Rydberg blockade on a 21-site patch of the square lattice, at detuning Δ = 1

21 atoms sit on a square grid of spacing 1 (dots are empty):
  .  1  2  3  .
  4  5  6  7  8
  9 10 11 12 13
 14 15 16 17 18
  . 19 20 21  .
A radius of 1.6 blockades 60 pairs. No such pair may be doubly excited. In units of half the Rabi frequency, H = −Σ σˣᵢ − Δk on the allowed configurations, where k counts excited atoms and Δ = 1. Bound the lowest energy E₀.

Bounds, including those on Hψ/ψ, ⟨k⟩ and the cliques' levels, are rounded outwards (lower ones down, upper ones up). Widths come from the printed bounds.

Keeping the blockade only inside the cliques {1,4,5}, {2,3,6}, {7,8,12,13}, {9,10,14,15}, {11}, {16,19,20}, {17,18,21} enlarges the space, which can only lower the energy. Each clique is then a superatom whose drive grows as √size, with lowest level −(1 + √(1 + 4×4))/2 > −2.562, −(1 + √(1 + 4×3))/2 > −2.303 and −(1 + √(1 + 4×1))/2 > −1.619, so E₀ ≥ −2×2.562 − 4×2.303 − 1.619 = −15.955.

Off-diagonal elements are ≤ 0, so E₀ ≥ min Hψ/ψ for any ψ > 0 (Barta). The N(k) configurations with k excitations leave at most F(k) atoms free to be excited. Take ψ = 0.77ᵏ. Then Hψ/ψ (last column) is lowest for an excited set that leaves the most free:
k | N | such a set | its free atoms | F | −k/0.77 − k − 0.77F ≥
0 | 1 | {} | {1…21} | 21 | −16.17
1 | 21 | {1} | {3,7…21} | 16 | −14.62
2 | 150 | {1,3} | {9…21} | 13 | −14.61
3 | 450 | {1,3,9} | {11,12,13,16…21} | 9 | −13.83
4 | 564 | {1,3,9,19} | {11,12,13,17,18,21} | 6 | −13.82
5 | 265 | {1,3,9,11,13} | {19,20,21} | 3 | −13.81
6 | 44 | {1,3,9,11,13,19} | {21} | 1 | −14.57
7 | 2 | {1,3,9,11,13,19,21} | {} | 0 | −16.1
So this ψ gives E₀ ≥ −16.17. From above, ψ = 0.7ᵏ weights the rows by N×0.49ᵏ ≈ 1, 10.3, 36.0, 52.9, 32.5, 7.49, 0.609, 0.0136. The unrounded weights give ⟨k⟩ ≥ 2.9273, so E₀ ≤ −(1 + 2/0.7)⟨k⟩ ≤ −11.29.

Now let ψ be any function of k. Barta gives E₀ ≥ −14 if every ratio r(k) = ψ(k+1)/ψ(k) has F(k)r(k) ≤ 14 − k − k/r(k−1). Rounding each down:
  r(0) = 14/21 → 0.6666
  r(1) = (14 − 1 − 1/0.6666)/16 → 0.7187
  r(2) = (14 − 2 − 2/0.7187)/13 → 0.709
  r(3) = (14 − 3 − 3/0.709)/9 → 0.752
  r(4) = (14 − 4 − 4/0.752)/6 → 0.7801
  r(5) = (14 − 5 − 5/0.7801)/3 → 0.8635
  r(6) = (14 − 6 − 6/0.8635)/1 → 1.0515
and finally 14 − 7 − 7/1.0515 ≈ 0.34 ≥ 0. This is a tridiagonal eigenproblem with squared off-diagonals (k+1)F(k) = 21, 32, 39, 36, 30, 18, 7. Rayleigh's upper bound replaces F(k) by its mean (k+1)N(k+1)/N(k), giving 21, 2²×150/21 ≈ 28.6, 3²×450/150 ≈ 27.0, 4²×564/450 ≈ 20.1, 5²×265/564 ≈ 11.7, 6²×44/265 ≈ 5.98, 7²×2/44 ≈ 2.23.

Or each excited atom brings its own factor:
atoms | neighbours | factor | true occupation ≈
1, 3, 4, 8, 14, 18, 19, 21 | 1: {2,4,5,6} | 0.91 | 0.28
2, 9, 13, 20 | 2: {1,3,5,6,7} | 0.79 | 0.24
5, 7, 15, 17 | 5: {1,2,4,6,9,10,11} | 0.37 | 0.01
6, 10, 12, 16 | 6: {1,2,3,5,7,10,11,12} | 0.45 | 0.03
11 | 11: {5,6,7,10,12,15,16,17} | 1.12 | 0.49
Of the 1497 configurations, none is worse than the first of these three:
  {4,6,8,14,16,18} excited, none free: −6 − 4/0.91 − 2/0.45 ≥ −14.841
  none excited, all free: −8×0.91 − 4×0.79 − 4×0.37 − 4×0.45 − 1.12 ≥ −14.840
  {4,6,8,15,17} excited, none free: −5 − 2/0.91 − 1/0.45 − 2/0.37 ≥ −14.826
So E₀ ≥ −14.841, against −16.17 with one factor.

Barta's and Rayleigh's bounds, each optimized separately, with parameters counted after symmetry and widths relative to the 5.0266 that driving provably gains below −7:
  ψ(k), from the two tridiagonal eigenvalues (7 parameters): [−13.9955, −11.3884], 52%
  a factor per excited atom (5 parameters): [−14.8297, −11.8314], 60%
  × a function of k (11 parameters): [−13.3147, −11.8699], 29%
  × a factor per free atom (16 parameters): [−12.4838, −11.9816], 10%
  × pair factors at distance 2 in the blockade graph (27 parameters, 0.1 s): [−12.3060, −11.9928], 6.2%
  eigenvector (all 1497 configurations): [−12.0267, −12.0266]

Elsewhere ψ(k) gives [−4.27, −4.01] at Δ = −4, [−10.63, −8.83] at Δ = 0, [−18.39, −15.52] at Δ = 2 and [−140.36, −140.11] at Δ = 20. For large Δ the ends approach −7Δ − 7/Δ and −7Δ − 2.23/Δ.